Levels of the one-dimensional well e^(−x⁶), from integrals of the potential

On the whole line, H = −d²/dx² − g v(x), with v = e^(−x⁶). Write its levels as −κ², with κ₁ > κ₂ > …. Bound κ₁ for g = 0.4, 1.2, 2.8, 5, 10 and 25, using only integrals of v and its derivatives. Relative errors are in brackets.

Bounds are rounded outwards (lower ones down, upper ones up). Percentages come from the printed numbers.

The Faddeev–Zakharov trace identities say that Σκ = I₁ + m₀, Σκ³ = I₃ − 3m₂, Σκ⁵ = I₅ + 5m₄ and Σκ⁷ = I₇ − 7m₆. The I are the Korteweg–de Vries integrals below, and mₙ = −∫₀^∞ kⁿ ln|t(k)| dk/π, where t is the transmission amplitude. Since |t| ≤ 1, the mₙ are moments of a positive measure, and dropping them gives bounds that alternate in direction.

Here v′ = −6x⁵e^(−x⁶) and v″ = 6x⁴(6x⁶ − 5)e^(−x⁶). Over the whole line, and enclosed in interval arithmetic,
∫v ≈ 1.855439
∫v² ≈ 1.653008
∫v³ ≈ 1.5449926
∫v⁴ ≈ 1.472663
∫v′² ≈ 3.167552
∫vv′² ≈ 1.5062245
∫v″² = 165√2 √π/8 ≈ 51.69921

I₁ = (1/4)∫gv ≈ 0.4638597g
I₃ = (3/16)∫g²v² ≈ 0.3099390g²
I₅ = (5/32)∫(g³v³ − g²v′²/2) ≈ 0.2414051g³ − 0.2474650g²
I₇ = (35/256)∫(g⁴v⁴ − 2g³vv′² + g²v″²/5) ≈ 0.2013406g⁴ − 0.4118583g³ + 1.413650g²

For g ≤ 2.8 there is exactly one level: I₁ > 0 requires one, a wall at x = 0 removes at most one, and a validated node count finds none on either side of it. So κ₁ lies above I₁ and I₅^(1/5) (if I₅ > 0), and below I₃^(1/3) and I₇^(1/7). Cauchy–Schwarz does better: m₂² ≤ m₀m₄ raises the lower bound, and m₄² ≤ m₂m₆ lowers the upper one. Errors are measured from the middle of the node count's interval.
- g = 0.4: the four integrals are about 0.185544, 0.0495902, −0.0241445 and 0.204979. So κ₁ is above 0.185 (40%), and below 0.368 (20%) and 0.798 (160%). Cauchy–Schwarz leaves 0.219 (29%) to 0.358 (16%), and node counting gives 0.3074 < κ₁ < 0.3075.
- g = 1.2: the four integrals are about 0.556632, 0.446312, 0.0607984 and 1.74146. So κ₁ is above 0.556 (24%) and 0.571 (22%), and below 0.765 (4.0%) and 1.083 (47%). Cauchy–Schwarz leaves 0.678 (7.8%) to 0.755 (2.7%), and node counting gives 0.7353 < κ₁ < 0.7354.
- g = 2.8: the four integrals are about 1.29881, 2.42992, 3.35920 and 14.4174. So κ₁ is above 1.298 (1.9%) and 1.274 (3.7%), and below 1.345 (1.7%) and 1.47 (11%). Cauchy–Schwarz leaves 1.3174 (0.42%) to 1.3301 (0.54%), and node counting gives 1.32299 < κ₁ < 1.32300.

With any number of levels, κ₁³ ≤ I₃, κ₁⁷ ≤ I₇ and κ₁² ≥ I₅/I₃. If κ₁³ has to exceed I₃/2, then κ₁⁵ + (I₃ − κ₁³)^(5/3) ≥ I₅ is stronger.
- g = 5: the four integrals are about 2.31930, 7.74848, 23.9890 and 109.697. So κ₁ is below 1.979 (3.8%) and 1.957 (2.6%), and above 1.75 (8.2%) and 1.863 (2.3%). As I₁ exceeds the best upper bound, there are at least two levels. Node counting gives 1.9069 < κ₁ < 1.9070, and numerically κ ≈ 1.907 and 0.7674, whose cubes make up 95% of I₃.
- g = 10: the four integrals are about 4.63860, 30.9939, 216.659 and 1742.91. So κ₁ is below 3.15 (9.9%) and 2.905 (1.3%), and above 2.64 (7.9%) and 2.835 (1.1%). As I₁ exceeds the best upper bound, there are at least two levels. Node counting gives 2.8670 < κ₁ < 2.8671, and numerically κ ≈ 2.867 and 1.923, whose cubes make up 99% of I₃.
- g = 25: the four integrals are about 11.5965, 193.712, 3617.29 and 73096.9. So κ₁ is below 5.79 (22%) and 4.96 (4.3%), and above 4.32 (9.1%). As I₁ exceeds twice the best upper bound, there are at least three levels. Node counting gives 4.754 < κ₁ < 4.755, and numerically κ ≈ 4.754, 4.017, 2.734 and 0.3574, whose cubes make up 99.5% of I₃.